A two-dimensional donor with Rashba and Dresselhaus couplings, in an in-plane Zeeman field

In effective atomic units, H = ½p² + σ_xp_y − 2σ_yp_x − 0.1σ_x − 1/r, with Pauli matrices σ. The Rashba and Dresselhaus constants are 1.5 and −0.5, with x along [110]. Enclose E, the lowest level with even parity under x → −x combined with σ_x, in the 2D continuum.

Bounds, including intermediate ones, are rounded outwards (lower ones down, upper ones up), and each ε up to which W ≥ 0 is proved is rounded down. Gaps and percentages come from the printed numbers.

Without the attraction, H₀ has the lowest band ½p² − √((p_y − 0.1)² + (2p_x)²). At its minimum the spin makes an angle with the field whose cosine is 1/30, and the energy is E₀ = −2²/2 − 0.1²/6 ≈ −2.00167. Below, a label (m, spin) stands for its normalized projection on the mirror sector, so that m = 0 with ↑ has the spinor (|↑⟩ + |↓⟩)/√2.

Absorbing the coupling into a matrix gauge field costs at most (1 + 4)/2, so the diamagnetic inequality gives E ≥ −2 − 2.5 − 0.1 = −4.6. Giving 0.245p² to the attraction puts its lowest level in this sector, n = 1/2, at −2/0.49. Then the band of H₀ − 0.245p² starts at −2²/1.02 − 0.51·0.1²/6 ≥ −3.923. Together, E ≥ −8.005. From above, the trial function e^(−λr) with n, m, spin = 1/2, 0, ↑ has ⟨H⟩ = 0.5λ² − 2λ − 0.1, and λ = 2 gives E ≤ −2.1.

To prove E ≥ ε, show that H − ε has no negative eigenvalue. For a share t of the kinetic energy, write H − ε = [t(p² + λ²)/2 − 1/r] + W. The bracket is diagonal in the Sturmians, which are Coulomb functions with the common exponent λ and ⟨1/r⟩ = 1. Its entries are tλn − 1, with n = radial nodes + |m| + ½, so only the first few are negative. If W ≥ 0, then W ≥ WP(PWP)⁻¹PW for any projector P (Aronszajn), and with P on a few Sturmians that leaves a finite matrix. For one function φ, with w = ⟨s, Wφ⟩ on each Sturmian s, the determinant changes sign, so that one negative eigenvalue is lifted, if ⟨φ, Wφ⟩ + Σw²/(tλn − 1) < 0. Sturmians left out of a table have w = 0.

Take t = 0.41, λ = 3 and ε = −5.24. Then the band of H₀ − 0.205p² starts at −2²/1.18 − 0.59·0.1²/6 ≥ −3.39082. That is at least ε + tλ²/2 = −3.395, so W ≥ 0. For the single Sturmian φ with n, m, spin = 1/2, 0, ↑,
  Wφ = [0.885/r + 0.74 + σ_xp_y − 2σ_yp_x − 0.1σ_x]φ.
The table has each operator's element between s and φ at λ = 1. By scaling, w is their sum with the weights 0.74/3 ≈ 0.24667, 1, −2 and −0.1/3 ≈ −0.033333, plus 0.885 for s = φ.
s (n, m, spin) | overlap | σ_xp_y | σ_yp_x | σ_x | w | tλn − 1 | w²/(tλn − 1)
1/2, 0, ↑ | 1/2 | 0 | 0 | 1/2 | 0.9917 | −0.385 | −2.554
3/2, 0, ↑ | −1/2 | 0 | 0 | −1/2 | −0.1067 | 0.845 | 0.01347
3/2, 1, ↑ | 0 | √2/4 | √2/4 | 0 | −0.3536 | 0.845 | 0.1480
3/2, 1, ↓ | 0 | √2/4 | −√2/4 | 0 | 1.061 | 0.845 | 1.332
The last column and ⟨φ, Wφ⟩ = 0.9917 add up to −0.069 < 0. That lifts the bracket's only negative entry, so E ≥ −5.24.

A mixture φ = Σ c·s does better, at t = 0.32, λ = 3 and ε = −4.49. Then the band of H₀ − 0.16p² starts at −2²/1.36 − 0.68·0.1²/6 ≥ −2.94231. That covers ε + tλ²/2 = −3.05. With ⟨X⟩ for ⟨s, Xφ⟩ at λ = 3,
  w = ⟨s, Wφ⟩ = 2.04·n·c − 0.01⟨1⟩ + ⟨σ_xp_y⟩ − 2⟨σ_yp_x⟩ − 0.1⟨σ_x⟩.
s (n, m, spin) | c | ⟨1⟩ | ⟨σ_xp_y⟩ | ⟨σ_yp_x⟩ | ⟨σ_x⟩ | w | tλn − 1 | w²/(tλn − 1)
1/2, 0, ↑ | 15 | 2.500 | −1.061 | 1.768 | 2.500 | 10.43 | −0.52 | −209.2
3/2, 0, ↑ | 0 | −2.500 | 0 | 0 | −2.500 | 0.2750 | 0.44 | 0.17
3/2, 1, ↑ | 1 | 0.5000 | 5.303 | 5.303 | −2.000 | −2.048 | 0.44 | 9.533
3/2, 1, ↓ | −4 | −2.000 | 5.303 | −5.303 | 0.5000 | 3.639 | 0.44 | 30.10
5/2, 0, ↑ | 0 | 0 | 1.061 | −1.768 | 0 | 4.597 | 1.4 | 15.09
5/2, 1, ↑ | 0 | −0.2887 | 0 | 0 | 1.155 | −0.1126 | 1.4 | 0.0091
5/2, 1, ↓ | 0 | 1.155 | 0 | 0 | −0.2887 | 0.01732 | 1.4 | 2.1e-4
5/2, 2, ↑ | 0 | 0 | −3.464 | −3.464 | 0 | 3.464 | 1.4 | 8.571
5/2, 2, ↓ | 0 | 0 | 0.8660 | −0.8660 | 0 | 2.598 | 1.4 | 4.821
Here Σ cw = 139.8 and the last column sums to −140.9. Their total is negative, so E ≥ −4.49.

Now P takes all Sturmians with n ≤ N. The upper bound is Rayleigh–Ritz's in the same shells, with its own λ, and both are checked in interval arithmetic.
N | functions | λ | t | lower | upper | gap/binding | seconds, given λ
1/2 | 1 | 3 | 0.41 | −5.24 | −2.1 | 1.4 | 0.009
3/2 | 4 | 3 | 0.32 | −4.47 | −3.93 | 0.24 | 0.009
5/2 | 9 | 3 | 0.309 | −4.289 | −4.180 | 0.049 | 0.01
9/2 | 25 | 3 | 0.3 | −4.2499 | −4.2461 | 0.0017 | 0.01
13/2 | 49 | 3 | 0.304 | −4.248536 | −4.248431 | 4.7e-5 | 0.02
19/2 | 100 | 3 | 0.3 | −4.24850103 | −4.24850055 | 2.1e-7 | 0.02
With E₀ = −1201/600, the binding energy obeys 2.24683388 ≤ E₀ − E ≤ 2.24683437, and relative gaps use its lower end. The earlier lower bounds fall short of the best upper one by 16% (diamagnetic inequality), 167% (shared kinetic energy), 44% (one-function projection) and 11% (mixture).

Perturbation theory from −2 adds −0.1 at first order, and −2.5 (|m| = 1) at second order. Its total, −4.600, is below the best lower bound by 16% of the binding energy.

Keeping only the lowest angular momenta, at N = 13/2 and the same λ, with t searched afresh:
max abs(m) | its weight in ψ at N = 19/2 (uncertified) | lower | upper
0 | 0.6529 | −5.14 | −2.0
1 | 0.3010 | −4.39 | −4.06
2 | 0.0380 | −4.272 | −4.212
3 | 0.0071 | −4.2516 | −4.2445
4 | 7.9e-4 | −4.24897 | −4.24770

At N = 13/2 and λ = 3, a small t leaves more Sturmians with tλn < 1, and a large t makes W ≥ 0 fail sooner:
t | 1/(tλ) | W ≥ 0 is proved up to ε = | lower
0.03 | 11.1 | −2.199 | none found
0.08 | 4.17 | −2.536 | −4.24947
0.2 | 1.67 | −3.402 | −4.24865
0.304 | 1.10 | −4.243 | −4.248536
0.6 | 0.556 | −7.701 | −7.71

The best Ritz function's moments (uncertified), with the first trial's in brackets, are ⟨1/r⟩ ≈ 4.29 (4.00), ⟨r⟩ ≈ 0.456 (0.500), ⟨σ_xp_y⟩ ≈ −0.460 (0), ⟨σ_yp_x⟩ ≈ 1.83 (0) and ⟨σ_x⟩ ≈ 0.454 (1.00).

Other levels, bounded the same way:
sector | level | lower | upper | level − E ≥ | ≤
odd mirror parity | 1 | −4.1631 | −4.1630 | 0.0854 | 0.0856

Varying the Zeeman field:
Zeeman field | E₀ | binding at least | at most
0 | −2 | 2.2044 | 2.2045
0.05 | −2.000 | 2.2257 | 2.2258
0.1 | −1201/600 | 2.2468 | 2.2469
0.2 | −301/150 | 2.2885 | 2.2886
0.4 | −152/75 | 2.3692 | 2.3693